Sums of squares for a spin-½ chain with XXZ, ZXX, X and Z terms

Each site n ∈ ℤ has a spin ½, with Pauli matrices Xₙ, Yₙ, Zₙ, and

H = Σₙ [−XₙXₙ₊₁Zₙ₊₂ − ZₙXₙ₊₁Xₙ₊₂ − 0.25 Xₙ − 0.75 Zₙ].

Bound the ground-state energy per site, e, by writing H as a constant plus squares.

Bounds are rounded outwards (lower ones down, upper ones up). Gaps come from the printed numbers.

Term by term, e ≥ −3. Anticommuting terms do better, with a term shared among its translates where that helps: (−0.5X₁X₂Z₃ − 0.5X₂X₃Z₄ − 0.75Z₂)² = 1.0625 and (−(1/3)Z₁X₂X₃ − (1/3)Z₂X₃X₄ − (1/3)Z₃X₄X₅)² = 1/3, which leaves −0.25X₁, so e ≥ −√1.0625 − 0.25 − √(1/3) ≥ −1.859.

A square A†A has a nonnegative mean, and a Pauli string's lies in [−1, 1]. Write ≃ for equality once summed over translates.
A = 8 − 3Z₃ − 2X₂X₃ − 3Z₁X₂X₃ − 4Z₂X₃X₄ − 3Z₃X₄X₅ has A†A = 111 + 12Z₁ − 48Z₃ − 32X₂X₃ + 18X₄X₅ − 48Z₁X₂X₃ − 64Z₂X₃X₄ − 48Z₃X₄X₅ ≃ 111 − 36Z₁ − 14X₁X₂ − 160Z₁X₂X₃.
B = 11 − 2iY₂ + 2iY₃ − 6Z₃ − 4X₁X₂Z₃ − 5X₂X₃Z₄ − 5X₃X₄Z₅ has B†B = 231 − 24X₃ − 132Z₃ + 48X₁X₂ − 8Y₂Y₃ − 16X₁X₂X₃ − 88X₁X₂Z₃ − 16X₁Z₂Z₃ − 110X₂X₃Z₄ + 20X₂Z₃Z₄ − 20Z₂X₃Z₄ − 110X₃X₄Z₅ + 20Z₃X₄Z₅ ≃ 231 − 24X₁ − 132Z₁ + 48X₁X₂ − 8Y₁Y₂ − 16X₁X₂X₃ − 308X₁X₂Z₃ + 4X₁Z₂Z₃.
C = 4 + iY₂ + 7iY₃ − 9Z₃ + 2X₁X₂Z₃ + Z₃X₄X₅ has C†C = 152 − 126X₃ − 72Z₃ − 36X₁X₂ + 14Y₂Y₃ − 18X₄X₅ + 28X₁X₂X₃ + 16X₁X₂Z₃ − 4X₁Z₂Z₃ + 14X₃X₄X₅ + 8Z₃X₄X₅ + 4X₁X₂X₄X₅ ≃ 152 − 126X₁ − 72Z₁ − 54X₁X₂ + 14Y₁Y₂ + 42X₁X₂X₃ + 16X₁X₂Z₃ − 4X₁Z₂Z₃ + 8Z₁X₂X₃ + 4X₁X₂X₄X₅.
The summand of H is then ≃ 0.0063 A†A + 0.00328 B†B + 0.00125 C†C − 1.64698 − 0.01378 X₁ − 0.00024 Z₁ − 0.00174 X₁X₂ + 0.00874 Y₁Y₂ − 0.00002 X₁X₂X₃ − 0.00976 X₁X₂Z₃ − 0.00812 X₁Z₂Z₃ − 0.002 Z₁X₂X₃ − 0.005 X₁X₂X₄X₅, so e ≥ −1.69638, after subtracting the sizes of the leftover strings.

Matrix-product states of bond dimension χ give e ≤ −1.491 (χ = 2), −1.5484 (χ = 4) and −1.5489 (χ = 8 to 32). From its unrounded means, the best has ⟨A†A⟩ = 8.6, ⟨B†B⟩ = 13.55 and ⟨C†C⟩ = 15. With their weights these contribute 0.054 + 0.044 + 0.019 = 0.117 to its excess of about 0.147 over −1.69638, and the leftover strings the rest. The best product state found has −1.4282, which puts the correlation energy at about 0.1207. Gaps to −1.5489 below are fractions of that.

A semidefinite program finds the best squares built from all strings, of limited length, in a window of sites, with leftover terms of H bounded by their size:

most factors | most sites spanned | window | strings | e ≥ | gap | time
1 | 1 | 4 | 13 | −2.791 | 10× | 0.02 s
1 | 1 | 12 | 37 | −2.791 | 10× | 0.04 s
2 | 2 | 4 | 40 | −1.696 | 122% | 0.04 s
2 | 2 | 10 | 112 | −1.661 | 93% | 0.4 s
2 | 3 | 6 | 100 | −1.577 | 23% | 0.3 s
3 | 3 | 4 | 112 | −1.694 | 120% | 0.2 s
3 | 3 | 6 | 208 | −1.5564 | 6.2% | 3 s
2 | 3 | 10 | 184 | −1.567 | 15% | 3 s

So −1.5564 ≤ e ≤ −1.5489. The lower bound comes from the row (3, 3, 6), by a separate certificate that is not printed. The row (2, 3, 6) falls from −1.577 to −1.609 when the squares may not use Xₙ anywhere, −1.590 without XₙZₙ₊₁, −1.590 without ZₙXₙ₊₁, −1.583 without YₙZₙ₊₁, −1.583 without ZₙYₙ₊₁, −1.583 without YₙXₙ₊₁, −1.583 without XₙYₙ₊₁ and −1.581 without XₙXₙ₊₁. Other strings, which it uses no more than these, were not tested.

uncertified mean | best row's optimum | trial state
XₙXₙ₊₁Zₙ₊₂ | 0.471 | 0.461
ZₙXₙ₊₁Xₙ₊₂ | 0.471 | 0.461
Xₙ | 0.696 | 0.701
Zₙ | 0.587 | 0.604
XₙXₙ₊₁ | 0.487 | 0.499
YₙYₙ₊₁ | −0.012 | −0.020
XₙXₙ₊₁Xₙ₊₂ | 0.253 | 0.271
XₙZₙ₊₁Zₙ₊₂ | 0.275 | 0.282
XₙXₙ₊₁Xₙ₊₃Xₙ₊₄ | 0.297 | 0.269